Nucleation of superconductivity in a film in a reversing magnetic field

The linearized Ginzburg–Landau operator H = −∂²/∂x² + (−i∂/∂y − A(x))² acts in the continuum strip, with ∂ψ/∂x = 0 at x = 0 and ψ = 0 at x = 2.5. The field B = A′ is 2 for 0 < x < 2 and −2 for 2 < x < 2.5, and A(0) = 0. Enclose E, the bottom of the spectrum.

Bounds are rounded outwards (lower ones down, upper ones up), and the least values of G and the parabolas' minima are rounded down. Gaps come from the printed numbers.

Here A = 2x and −2x + 8 in turn. For ψ = e^(iky)f(x), the potential for f is (A − k)², with lowest level E(k).

From above, take f = 10 − 3x − x² on 0 < x < 2, and 0 elsewhere.
x | ∫f² | ∫f′² | ∫Af² | ∫A²f²
0 to 2 | 1216/15 | 158/3 | 1352/15 | 16192/105
The best k is ⟨A⟩ ≈ 1.11184, with energy 0.6497 + 1.9023 − 1.2362, so E ≤ 1.316.

At k = 1.1, for any continuous F, expanding ∫(f′ + Ff)² ≥ 0 bounds E(k) by the least of G = F′ − F² + (A − 1.1)².
x | F | G | least
0 to 0.25 | 0.6x | 1.81 − 4.4x + 3.64x² | 0.937
0.25 to 0.5 | −0.13 + 1.12x | 2.3131 − 4.1088x + 2.7456x² | 0.945
0.5 to 0.75 | −0.25 + 1.36x | 2.5075 − 3.72x + 2.1504x² | 0.927
0.75 to 1 | −0.28 + 1.4x | 2.5316 − 3.616x + 2.04x² | 0.929
1 to 1.25 | −0.28 + 1.4x | 2.5316 − 3.616x + 2.04x² | 0.955
1.25 to 1.5 | 0.02 + 1.16x | 2.3696 − 4.4464x + 2.6544x² | 0.959
1.5 to 1.75 | 1.1 + 0.44x | 0.44 − 5.368x + 3.8064x² | 0.952
1.75 to 2 | 4.18 − 1.32x | −17.5824 + 6.6352x + 2.2576x² | 0.943
2 to 2.25 | 10.9 − 4.68x | −75.88 + 74.424x − 17.9024x² | 0.943
2.25 to 2.5 | 6.22 − 2.6x | 6.3216 + 4.744x − 2.76x² | 0.931
The boundary term has the right sign, as F(0) = 0 ≥ 0, so E(1.1) ≥ 0.927, against an uncertified estimate of 1.180.

A ranges from 0 to 4, and beyond those k the potential only rises. In between, E(k) − k² is a minimum of functions linear in k, so it's concave and lies above its chords. Fine step potentials bound E(k) at each node:
k | E(k) ≥ | parabola below E back to the last node (rounded) | its minimum
0 | 1.999 | – | –
0.9 | 1.200 | k² − 1.7878k + 1.9990 | 1.199 at 0.89
1.1 | 1.179 | k² − 2.1050k + 2.2845 | 1.176 at 1.05
1.3 | 1.204 | k² − 2.2750k + 2.4715 | 1.177 at 1.14
2 | 1.542 | k² − 2.8171k + 3.1763 | 1.192 at 1.41
4 | 3.541 | k² − 5.0005k + 7.5430 | 1.291 at 2.50
The weakest stretch, 0.9 to 1.1, gives E ≥ 1.176.

Finite elements at k = 1.087 give E ≤ 1.17950. Adding nodes where the bound is weakest, with each E(k) bounded to five places:
nodes | weakest k | lower | gap/max abs(B) | seconds
2 | 1.81 | −1.3 | 1.2 | 0.04
4 | 1.35 | 1.117 | 0.031 | 0.07
7 | 1.14 | 1.1780 | 7.5e-4 | 0.1
9 | 1.09 | 1.17929 | 1.1e-4 | 0.1
With 9 nodes, the parabolas stay above the unrounded upper bound outside [1.05, 1.14], so any minimizing k lies there.

At k = 1.087, ⟨x⟩ ≈ 0.54, ⟨(A − k)²⟩ ≈ 0.588 and E″ ≈ 1.2, and the regions hold 0.99903 and 9.7e-4 of the state (uncertified).